Raising a lower bound with cutting planes, one fixed square at a time: 3 electrons in 3 orbitals of Cl···CH₃···AlH₂ with C 2.01 Å from Cl and 2.66 Å from Al

The reacting complex Cl···CH₃···AlH₂, with C 2.01 Å from Cl and 2.66 Å from Al, in a straight line. We keep 3 electrons in 3 localized ROHF/6-31G* orbitals of the doublet, and freeze the other 38. Filled in the mean field: 1 = σ(C–Cl). Half filled: 2 = sp(Al). Empty: 3 = σ*(Cl–C–Al).

Let a_p and b_p remove an up and a down electron from orbital p, and E_pq = a_p†a_q + b_p†b_q. Then H = Σ h_pq E_pq + ½ Σ (pq|rs) (E_pq E_rs − δ_qr E_ps) is defined by these rounded integrals, with h_pq = h_qp and (pq|rs) = (qp|rs) = (rs|pq). Any others are set to zero. That can drop small repulsion integrals. With that and the rounding, this H is only a model of the active space. Energies are in millihartree.
h11 = −1328, h22 = −690, h33 = −763, h12 = −14, h13 = 32, h23 = −133
(11|11) = 527, (11|22) = 214, (11|33) = 436, (22|22) = 342, (22|33) = 254, (33|33) = 470
(12|12) = 28, (13|13) = 110, (23|23) = 42
(11|12) = 48, (11|13) = 5, (11|23) = 87, (22|12) = −34, (22|13) = −27, (22|23) = −37, (33|12) = 3, (33|13) = −78, (33|23) = 64
(12|13) = 41, (12|23) = 21, (13|23) = 3

E₀ is the lowest energy of this finite-basis H for N↑ = 2 up and N↓ = 1 down electrons. Write u_p = a_p†a_p and d_p = b_p†b_p for the occupations. ⟨H⟩ is linear in the moments, the expectation values of normal-ordered products, which make up the reduced density matrices (RDMs). As H is real, we can take the state to be real, so that a product and its adjoint have the same moment. Minimizing ⟨H⟩ over all values of the moments that meet a chosen set of necessary conditions is a semidefinite program, and gives a lower bound (the variational 2-RDM method, or bootstrap).

The N-representability conditions that we impose are:
- Sum rules: ⟨(N↑ − 2)X⟩ = ⟨(N↓ − 1)X⟩ = 0, where X is 1, a_p†a_q or b_p†b_q.
- Box bounds: a product of occupations has a moment between 0 and 1, and any other moment is within ±0.5.
- ⟨A†A⟩ ≥ 0 for each single operator A that is a product of one or two creators or annihilators.
- The square O†O has ⟨O†O⟩ ≥ 0 for every real combination O of the operators in a chosen basis, so that their moment matrix ⟨A†B⟩ is positive semidefinite. It has a block for each way of changing N↑ and N↓: a†a (with b†b and 1), a†b, b†a, aa, ba, bb, a†a†, a†b†, b†b†, a, b, a† and b†. Complete blocks give the P (pair), Q (hole pair) and G (particle–hole) conditions.

This H is small enough to diagonalize, so we do that first. To make a trial state, we take the main kets of the exact lowest state, and optimize and round their amplitudes. This trial state, which we don't normalize, gives an upper bound. In its kets, pq creates the singlet pair a_p†b_q† + a_q†b_p†, pp creates a_p†b_p†, and a lone p creates a_p†.
ψ = 200|11 2⟩ − 21|33 2⟩ + 10|23 1⟩ + 9|22 3⟩ + 5|22 1⟩ + 2|13 2⟩
Its energy is U ≈ −2433.719, and its correlation energy, counted from its first ket, is 14.7. The orbitals hold 1.97, 1.00 and 0.03 electrons. By the gap we mean U minus the lower bound, and by a gain or loss a rise or fall of the lower bound. We also solve with complete blocks beforehand, and use that bound and E₀ to judge our progress and decide when to stop.

We start with the operators that act only within orbitals {1, 3} or {2}:
Complete blocks: a, b, a†, b†
Block a†a: all but a1†a2, a2†a1, a2†a3, a3†a2, b1†b2, b2†b1, b2†b3 and b3†b2
Block a†b: a1†b1, a1†b3, a2†b2, a3†b1, a3†b3
Block b†a: b1†a1, b1†a3, b2†a2, b3†a1, b3†a3
Block aa: a3a1
Block ba: b1a1, b3a1, b2a2, b1a3, b3a3
Block bb: b3b1
Block a†a†: a1†a3†
Block a†b†: a1†b1†, a1†b3†, a2†b2†, a3†b1†, a3†b3†
Block b†b†: b1†b3†
The bound is then −3025.

Instead of enlarging the basis, we now add cutting planes: single conditions ⟨O†O⟩ ≥ 0, in which O has up to 4 terms with fixed coefficients. The most violated cut on a few operators is the lowest eigenvector of their moment matrix at the minimizer. We also try 1 − θ times that matrix plus θ times the trial state's, which favours an O that nearly annihilates ψ. The eigenvectors are scaled and rounded to integers.

If the square averages to −v at the minimizer and to s in ψ, then moving the minimizer a fraction v/(v + s) of the way to ψ satisfies the cut. So its gain has the ceiling gap × v/(v + s). At each step we search all the operators, in the basis or not, for small sets that give a violated cut, and shortlist up to ten by cheap estimates that use ψ. We make their cuts for θ = 0, 0.5, 0.8 and 0.95, and discard any that the minimizer satisfies. We try the rest by solving again, and keep the best. Those that we show or work through are picked afterwards: the winner, and a random sample that favours cuts from the same set. Choices are made before rounding, and ties or very near ties are broken arbitrarily. Gains, losses and computed bounds follow from the rounded gaps, so a very small gain or loss shows as zero. Moments, matrix entries, weights and other diagnostics are each rounded from unrounded values, so they can disagree in the last digits, or show as zero when small. Numbers are computed in floating point unless they are called proved. Proved bounds are rounded outwards, and the windows between them come from the printed numbers, as do percentages. By the minimizer we mean the optimal moments, taken near their analytic centre if they aren't unique.

The dual solution is a certificate: it writes ⟨H⟩ as the bound plus nonnegative terms, such as weighted squares. A term's slack is its value in ψ, so the slacks add up to the gap and show where the bound, or ψ, falls short. In a tight certificate, an operator's square can therefore have a large weight only if the operator nearly annihilates ψ. A certificate's split into squares isn't unique, so squares that we quote in different places can come from different splits.

Step 1. The gap is 591. We try 9 cuts, and show 5.
Terms with most slack, taking at most one from each block: 202(0.5 − ⟨d2a2†a3⟩) has 101; 202(0.5 − ⟨u2b2†b3⟩) has 100.
The minimizer has ⟨u2b2†b3⟩ = 0.5 (0.01 in ψ; coefficient −74 in ⟨H⟩, counting every term with this moment). For A = b2a2 and B = b3a2,
⟨A†A⟩ = ⟨u2d2⟩ = 0
⟨A†B⟩ = ⟨u2b2†b3⟩ = 0.5, ⟨B†B⟩ = ⟨u2d3⟩ = 0.01
In ψ, these entries are 0.003; 0.006, 0.01.
θ | O | ⟨O†O⟩ | in ψ | ceiling | gain
0 | A − B | −1.0 | <0.01 | 591 | 100
0.8 | a2†a3 − d2 | −1.0 | 0.01 | 585 | 103
0.95 | a1†b1 − a1†b2 | −1.2 | <0.01 | 591 | 47
0.95 | a2†b2 + a3†b2 | −1.0 | <0.01 | 591 | 105
0 | a1†b1† + a1†b2† + a2†b1† + a3†b1† | −4.4 | 0.02 | 588 | 146
We keep the square of a1†b1† + a1†b2† + a2†b1† + a3†b1†. Since a3†b1† puts an electron into the nearly full σ(C–Cl), it nearly annihilates ψ, and its square averages to only 0.0022 there.

Step 2. The gap is 445. We try 10 cuts, and show 5.
The minimizer has ⟨u2b1†b2⟩ = 0.5 (−0.03 in ψ; coefficient −68 in ⟨H⟩) and ⟨d2a1†a2⟩ = 0.5 (0.00 in ψ; coefficient −68 in ⟨H⟩). For A = a1†b2, B = a1†b3, C = a2†b1 and D = a2†b2,
⟨A†A⟩ = ⟨d2⟩ − ⟨u1d2⟩ = 0
⟨A†B⟩ = ⟨b2†b3⟩ − ⟨u1b2†b3⟩ = 0.50, ⟨B†B⟩ = ⟨d3⟩ − ⟨u1d3⟩ = 0.01
⟨A†C⟩ = −⟨a1†b1†b2a2⟩ = 0, ⟨B†C⟩ = −⟨a1†b1†b3a2⟩ = 0.5, ⟨C†C⟩ = ⟨d1⟩ − ⟨u2d1⟩ = 0
⟨A†D⟩ = −⟨d2a1†a2⟩ = −0.5, ⟨B†D⟩ = −⟨a1†b2†b3a2⟩ = 0.02, ⟨C†D⟩ = ⟨b1†b2⟩ − ⟨u2b1†b2⟩ = −0.65, ⟨D†D⟩ = ⟨d2⟩ − ⟨u2d2⟩ = 0.02
In ψ, these entries are 0.00; 0.00, 0.01; 0, 0, 0; 0.00, 0.005, 0, 0.00.
θ | O | ⟨O†O⟩ | in ψ | ceiling | gain
0 | A − B + C + D | −4.3 | <0.01 | 445 | 142
0 | a2†b2 + a3†b2 | −1.0 | <0.01 | 445 | 79
0.8 | b2a1 − b2a2 + b3a2 | −2.0 | <0.01 | 445 | 75
0 | b2a2 − b3a2 | −1.0 | <0.01 | 445 | 100
0 | a1†b2† + a1†b3† + a2†b1† − a2†b2† | −4.3 | 0.01 | 444 | 142
We keep the square of a1†b2 − a1†b3 + a2†b1 + a2†b2. The operator a1†b3 − 1.8 a1†b2 takes an electron from the combination of orbitals φ3 − 1.8φ2 (where φ_p is orbital p), which holds only 0.002 down electrons. So its square averages to only 0.00057 in ψ, against 0.011 for a1†b3 alone.

Step 3. The gap is 303. We try 9 cuts, and show 6.
Slack in each block or other part of the certificate, leaving out any that rounds to zero: box bounds 300, single operators 1, cuts 1, a†b† 1.
Terms with most slack: 166(0.5 − ⟨d2a2†a3⟩) has 83; 166(0.5 − ⟨u2b2†b3⟩) has 82; 82(0.5 + ⟨a1†b3†b1a2⟩) has 41.
The minimizer has ⟨d2a2†a3⟩ = 0.5 (0.00 in ψ; coefficient −74 in ⟨H⟩). For A = a2†a3 and B = d2,
⟨A†A⟩ = ⟨u3⟩ − ⟨u2u3⟩ = 0.00
⟨A†B⟩ = ⟨d2a2†a3⟩ = 0.5, ⟨B†B⟩ = ⟨d2⟩ = 0.00
In ψ, these entries are 0.00; 0.00, 0.01.
θ | O | ⟨O†O⟩ | in ψ | ceiling | gain
0 | A − B | −1.0 | 0.01 | 300 | 82
0.95 | 22 d2 − a3†a2 | −19 | 3.4 | 257 | 8
0.95 | a2†b2 + a3†b2 | −1.0 | <0.01 | 303 | 83
0 | b2a2 − b3a2 | −1.0 | <0.01 | 303 | 86
0 | b2a2 − b2a3 | −1.0 | <0.01 | 303 | 83
0.8 | a1†b3† − a2†b3† | −1.0 | <0.01 | 303 | 4
We keep the square of b2a2 − b3a2. The operator b3a2 − 1.8 b2a2 takes an electron from the combination of orbitals φ3 − 1.8φ2, which holds only 0.002 down electrons. So its square averages to only 0.00059 in ψ, against 0.012 for b3a2 alone.

Step 4. The gap is 217.2. We try 13 cuts, and show 4.
Terms with most slack: 158(0.5 − ⟨d2a2†a3⟩) has 79; 82(0.5 + ⟨a1†b3†b1a2⟩) has 41; 82(0.5 + ⟨a1†b1†b2a3⟩) has 37.
The minimizer has ⟨d2a2†a3⟩ = 0.5 (0.00 in ψ; coefficient −74 in ⟨H⟩). For A = a2†b2 and B = a3†b2,
⟨A†A⟩ = ⟨d2⟩ − ⟨u2d2⟩ = 0.00
⟨A†B⟩ = −⟨d2a2†a3⟩ = −0.5, ⟨B†B⟩ = ⟨d2⟩ − ⟨u3d2⟩ = 0
In ψ, these entries are 0.00; 0.00, 0.00.
θ | O | ⟨O†O⟩ | in ψ | ceiling | gain
0 | A + B | −1.0 | <0.01 | 217 | 78.8
0.5 | 4 d2 − a3†a2 | −3.0 | 1.1 | 159 | 53.9
0.95 | 5 b3a3 + 4 b2a3 + 3 b3a2 + b1a1 | −42 | 0.3 | 216 | 30.9
0.5 | b2a2 − b2a3 | −1.0 | <0.01 | 217 | 78.8
We keep the square of a2†b2 + a3†b2.

Step 5. The gap is 138.4. We try 10 cuts, and show 4.
Slack by part: box bounds 135, single operators 1, cuts 1, a†b† 1.
Terms with most slack: 82(0.5 + ⟨a1†b3†b1a2⟩) has 41; 82(0.5 + ⟨a1†b1†b2a3⟩) has 37; 36(0.5 + ⟨u3b2†b3⟩) has 18.
The minimizer has ⟨a1†b3†b1a2⟩ = −0.5 (0.00 in ψ; coefficient 82 in ⟨H⟩). For A = a1†b1 and B = a2†b3,
⟨A†A⟩ = ⟨d1⟩ − ⟨u1d1⟩ = 0.00
⟨A†B⟩ = −⟨a1†b3†b1a2⟩ = 0.5, ⟨B†B⟩ = ⟨d3⟩ − ⟨u2d3⟩ = 0
In ψ, these entries are 0.00; 0, 0.
θ | O | ⟨O†O⟩ | in ψ | ceiling | gain
0 | A − B | −1.0 | <0.01 | 138 | 41.0
0.8 | a1†a3 + u3 + b2†b3 + b3†b2 | −3.9 | 0.07 | 136 | 11.9
0.8 | a1†b1 − a1†b2 | −1.1 | <0.01 | 138 | 4.0
0.8 | a1†b1 − a1†b2 − a1†b3 − a2†b3 | −4.0 | 0.03 | 137 | 24.9
We keep the square of a1†b1 − a2†b3. Since a2†b3 takes an electron from the nearly empty σ*(Cl–C–Al), it nearly annihilates ψ, and its square averages to about 0 there.

Step 6. The gap is 97.4. We try 19 cuts, and show 7.
Terms with most slack: 82(0.5 + ⟨a1†b1†b2a3⟩) has 37; 36(0.5 + ⟨u3b2†b3⟩) has 18; 35(0.5 + ⟨d3a2†a3⟩) has 17.
The minimizer has ⟨a1†b1†b2a3⟩ = −0.5 (−0.04 in ψ; coefficient 82 in ⟨H⟩). For A = b2a3 and B = b1a1,
⟨A†A⟩ = ⟨u3d2⟩ = 0.006
⟨A†B⟩ = ⟨a1†b1†b2a3⟩ = −0.5, ⟨B†B⟩ = ⟨u1d1⟩ = 0.98
In ψ, these entries are 0.0044; −0.044, 0.98.
θ | O | ⟨O†O⟩ | in ψ | ceiling | gain
0 | 2A + B | −1.0 | 0.82 | 54 | 20.4
0.5 | 3A + B | −2.0 | 0.76 | 71 | 26.5
0.8 | 6A + B | −4.8 | 0.61 | 86 | 26.5
0.95 | 12A + B | −10 | 0.6 | 92 | 11.7
0.8 | a1†b1 − a1†b2 | −1.1 | <0.01 | 97 | 3.9
0.95 | 13 a1†b2 − a3†b1 | −12 | 0.2 | 96 | 37.9
0.8 | b1†a2 + b1†a3 + b2†a3 − b3†a3 | −3.9 | 0.06 | 96 | 13.8
We keep the square of 13 a1†b2 − a3†b1. To see why a1†b2 and a3†b1 go together, note that a1†b2|22 3⟩ = a3†b1|11 2⟩. These kets have amplitudes 9 and 200 in ψ, so they cancel in a1†b2 − 0.045 a3†b1. Its square averages to 0 in ψ, against 0.0020 for a1†b2 alone.

Step 7. The gap is 59.5. We try 11 cuts, and show 3.
Slack by part: box bounds 57, cuts 2, a†b† 1.
Terms with most slack: 36(0.5 + ⟨u3b2†b3⟩) has 18; 35(0.5 + ⟨d3a2†a3⟩) has 17.
The minimizer has ⟨u3b2†b3⟩ = −0.5 (0.00 in ψ; coefficient 128 in ⟨H⟩). For A = b2a3 and B = b3a3,
⟨A†A⟩ = ⟨u3d2⟩ = 0.01
⟨A†B⟩ = ⟨u3b2†b3⟩ = −0.5, ⟨B†B⟩ = ⟨u3d3⟩ = 0.01
In ψ, these entries are 0.00; 0.005, 0.01.
θ | O | ⟨O†O⟩ | in ψ | ceiling | gain
0 | A + B | −1.0 | 0.02 | 58 | 17.7
0.8 | a1†b1 − a1†b2 | −1.1 | <0.01 | 60 | 4.0
0.8 | b1a3 − b2a3 − b3a3 | −2.0 | 0.03 | 59 | 7.9
We keep the square of b2a3 + b3a3.

Step 8. The gap is 41.8. We try 11 cuts, and show 5.
The minimizer has ⟨d3a2†a3⟩ = −0.5 (0.00 in ψ; coefficient 128 in ⟨H⟩). For A = a2†b3 and B = a3†b3,
⟨A†A⟩ = ⟨d3⟩ − ⟨u2d3⟩ = 0
⟨A†B⟩ = −⟨d3a2†a3⟩ = 0.5, ⟨B†B⟩ = ⟨d3⟩ − ⟨u3d3⟩ = 0.00
In ψ, these entries are 0; 0, 0.00.
θ | O | ⟨O†O⟩ | in ψ | ceiling | gain
0 | A − B | −1.0 | <0.01 | 42 | 17.9
0.5 | a1†a2 − a2†a3 − d3 | −2.0 | 0.03 | 41 | 7.8
0.5 | a2†a3 + d3 | −1.0 | 0.01 | 41 | 17.6
0.8 | 2 a2†b3 + a1†b3 − a3†b3 | −4.0 | 0.02 | 42 | 7.9
0.5 | a1†b3† − a2†b3† | −1.0 | <0.01 | 42 | 4.0
We keep the square of a2†b3 − a3†b3.

Step 9. The gap is 23.87. We try 11 cuts, and show 5.
The minimizer has ⟨u3b1†b2⟩ = 0.5 (0.00 in ψ; coefficient 6 in ⟨H⟩) and ⟨a2†b3†b1a3⟩ = −0.5 (0.00 in ψ; coefficient 6 in ⟨H⟩). For A = b3a2, B = b1a3 and C = b2a3,
⟨A†A⟩ = ⟨u2d3⟩ = 0.02
⟨A†B⟩ = ⟨a2†b3†b1a3⟩ = −0.5, ⟨B†B⟩ = ⟨u3d1⟩ = 0.00
⟨A†C⟩ = ⟨a2†b3†b2a3⟩ = 0.00, ⟨B†C⟩ = ⟨u3b1†b2⟩ = 0.5, ⟨C†C⟩ = ⟨u3d2⟩ = 0.01
In ψ, these entries are 0.0124; 0, 0.0001; 0.00196, −0.00044, 0.0044.
θ | O | ⟨O†O⟩ | in ψ | ceiling | gain
0 | A + B − C | −2.0 | 0.01 | 23.8 | 5.96
0.5 | 2B + A − C | −4.0 | 0.02 | 23.8 | 5.98
0 | b3a1 − b3a2 − b1a3 + b2a3 | −4.0 | 0.02 | 23.8 | 11.95
0 | 2 a2†b3† + a1†b1† − a1†b3† + a3†b1† | −6.0 | 0.01 | 23.8 | 5.94
0.8 | a1†b3† − a2†b3† | −1.0 | <0.01 | 23.9 | 4.05
We keep the square of b3a1 − b3a2 − b1a3 + b2a3.

Step 10. The gap is 11.92. We try 8 cuts.
Terms with most slack: 6.0(0.5 + ⟨a1†b2†b3a3⟩) has 3.0; 6.0(0.5 + ⟨a2†b1†b3a3⟩) has 3.0.
The minimizer has ⟨a1†b2†b3a3⟩ = −0.5 (0.00 in ψ; coefficient 6 in ⟨H⟩) and ⟨d3a1†a2⟩ = 0.5 (0.00 in ψ; coefficient 6 in ⟨H⟩). For A = a1†b3, B = a2†b3, C = a3†b2 and D = a3†b1,
⟨A†A⟩ = ⟨d3⟩ − ⟨u1d3⟩ = 0.01
⟨A†B⟩ = −⟨d3a1†a2⟩ = −0.5, ⟨B†B⟩ = ⟨d3⟩ − ⟨u2d3⟩ = 0
⟨A†C⟩ = −⟨a1†b2†b3a3⟩ = 0.5, ⟨B†C⟩ = −⟨a2†b2†b3a3⟩ = 0, ⟨C†C⟩ = ⟨d2⟩ − ⟨u3d2⟩ = 0
⟨A†D⟩ = −⟨a1†b1†b3a3⟩ = 0.12, ⟨B†D⟩ = −⟨a2†b1†b3a3⟩ = 0.5, ⟨C†D⟩ = ⟨b1†b2⟩ − ⟨u3b1†b2⟩ = −0.48, ⟨D†D⟩ = ⟨d1⟩ − ⟨u3d1⟩ = 0.98
In ψ, these entries are 0.01; 0, 0; 0.00, 0, 0.00; 0.10, 0, −0.02, 0.98.
θ | O | ⟨O†O⟩ | in ψ | ceiling | gain
0 | 2A + 2B − 2C − D | −11 | 0.5 | 11.4 | 3.55
0.8 | 3A + 2B − 2C − D | −16 | 0.4 | 11.6 | 3.64
0.95 | 5A + 4B − 4C − D | −48 | 0.1 | 11.9 | 3.08
0 | a1†a3 + b3†b2 | −1.0 | 0.02 | 11.7 | 2.94
0 | a1†b3 + a2†b3 − a3†b2 | −2.0 | 0.02 | 11.8 | 1.98
0.95 | a1†b3 − a3†b2 | −1.0 | 0.02 | 11.7 | 2.96
0.8 | b2a1 + b3a3 | −1.0 | 0.02 | 11.7 | 2.94
0 | a1†b3† − a2†b3† | −1.0 | <0.01 | 11.9 | 1.01
We keep the square of 3 a1†b3 + 2 a2†b3 − 2 a3†b2 − a3†b1.

Step 11. The gap is 8.28. We try 6 cuts, and show 5.
Terms with most slack: 4.0(0.5 + ⟨d3a1†a2⟩) has 2.0; 4.0(0.5 + ⟨a2†b1†b3a3⟩) has 2.0.
The minimizer has ⟨d3a1†a2⟩ = −0.5 (0.00 in ψ; coefficient 6 in ⟨H⟩). For A = a1†b3 and B = a2†b3,
⟨A†A⟩ = ⟨d3⟩ − ⟨u1d3⟩ = 0.01
⟨A†B⟩ = −⟨d3a1†a2⟩ = 0.5, ⟨B†B⟩ = ⟨d3⟩ − ⟨u2d3⟩ = 0
In ψ, these entries are 0.01; 0, 0.
θ | O | ⟨O†O⟩ | in ψ | ceiling | gain
0 | A − B | −1.0 | 0.01 | 8.2 | 1.97
0.8 | a1†a2 + d3 | −1.0 | 0.03 | 8.0 | 1.94
0.8 | a2†a1 + d3 | −1.0 | 0.01 | 8.2 | 1.95
0.8 | b3a1 + b3a2 | −1.0 | 0.01 | 8.2 | 1.96
0.8 | a1†b3† + a2†b3† | −1.0 | 0.01 | 8.2 | 1.94
We keep the square of a1†b3 − a2†b3.

Steps 12 to 20, showing only what we keep:
step | gap | θ | O | ⟨O†O⟩ | in ψ | ceiling | gain
12 | 6.31 | 0.95 | 28 a2†b3 − a3†b1 | −27 | 1.0 | 6.1 | 1.93
13 | 4.38 | 0 | 21 a1†b2 − a3†b1 | −0.60 | 0.003 | 4.4 | 1.16
14 | 3.22 | 0 | 2 b2a2 − b3a2 | −0.0081 | 0.00032 | 3.1 | 0.30
15 | 2.916 | 0 | 2 a3†b2 + a2†b2 | −0.0071 | 0 | 2.92 | 0.254
16 | 2.662 | 0.5 | 18 a1†b2 − a3†b1 | −0.054 | 0.035 | 1.62 | 0.085
17 | 2.577 | 0.95 | 3 a3†b2 − 2 a3†b3 | −0.080 | <0.0001 | 2.58 | 0.062
18 | 2.515 | 0.95 | 3 a2†b3 + a2†b2 | −0.089 | 0.0025 | 2.45 | 0.526
19 | 1.989 | 0.5 | 3 a3†b2 + a2†b2 | −0.0025 | 0.00061 | 1.60 | 0.058
20 | 1.931 | 0.8 | 7 a2†b3 − a1†b3 | −0.070 | 0.011 | 1.67 | 0.020

With 20 cuts, the bound is −2435.630 and the gap is 1.911. We stop here to keep the program small. These are the cuts' weights in the final certificate, and what each is now worth:
step | gain when added | weight now | loss if removed now
1 | 146 | 41 | 154.3
2 | 142 | 41 | 147.4
3 | 86 | 0 | 0.000
4 | 78.8 | 0 | 0.000
5 | 41.0 | 41 | 41.0
6 | 37.9 | 0 | 0.000
7 | 17.7 | 0 | 0.000
8 | 17.9 | 18 | 17.97
9 | 11.95 | 3.0 | 9.70
10 | 3.64 | 0.50 | 4.71
11 | 1.97 | 0 | 0.000
12 | 1.93 | 0.071 | 1.93
13 | 1.16 | 1.6 | 0.251
14 | 0.30 | 28 | 0.318
15 | 0.254 | 0 | 0.000
16 | 0.085 | 0.41 | 0.021
17 | 0.062 | 3.0 | 0.531
18 | 0.526 | 8.7 | 0.560
19 | 0.058 | 28 | 0.058
20 | 0.020 | 0.29 | 0.020
Putting the cuts' terms into the basis instead (8 more operators), so that the solver can choose the coefficients, leaves a gap of 0.034.

For comparison, we can always take the most violated cut that we find, with θ = 0. That gives these cuts and gaps: a1†b1† + a1†b2† + a2†b1† + a3†b1† → 445; a1†b2 − a1†b3 + a2†b1 + a2†b2 → 303; a1†b1 − a1†b3 − a2†b3 + a3†b2 → 295.0; a1†b1 − a2†b2 − a2†b3 − a3†b2 → 215.8; a1†b1 + a2†b3 + a3†b2 − a3†b3 → 120.1; b2a1 + b3a1 − b1a3 + b2a3 → 102.8; a1†b2 − a1†b3 − a2†b1 + a3†b3 → 90.1; b2a1 + b3a2 − b1a3 − b3a3 → 78.6; b3a1 + b3a2 + b1a3 − b2a3 → 76.8; b3a1 + b3a2 + b1a3 + b2a3 → 72.2. After as many cuts, the search above had 8.28.

Completing every block, which gives all of P, Q and G, would leave a gap of 0.034. Adding the T1 and T2 conditions as well, ⟨O†O + OO†⟩ ≥ 0 for every cubic O, would leave 0.034.

The sum-of-squares certificate for the conditions that we chose, rounded to rational numbers and verified in exact arithmetic, proves E₀ ≥ −2435.631.

With the trial state, we have proved −2435.631 ≤ E₀ ≤ −2433.719, a window of 1.912, or 13% of ψ's correlation energy. Our earlier diagonalization gave E₀ ≈ −2433.754, so the lower bound is off by 1.877 and the upper by 0.035.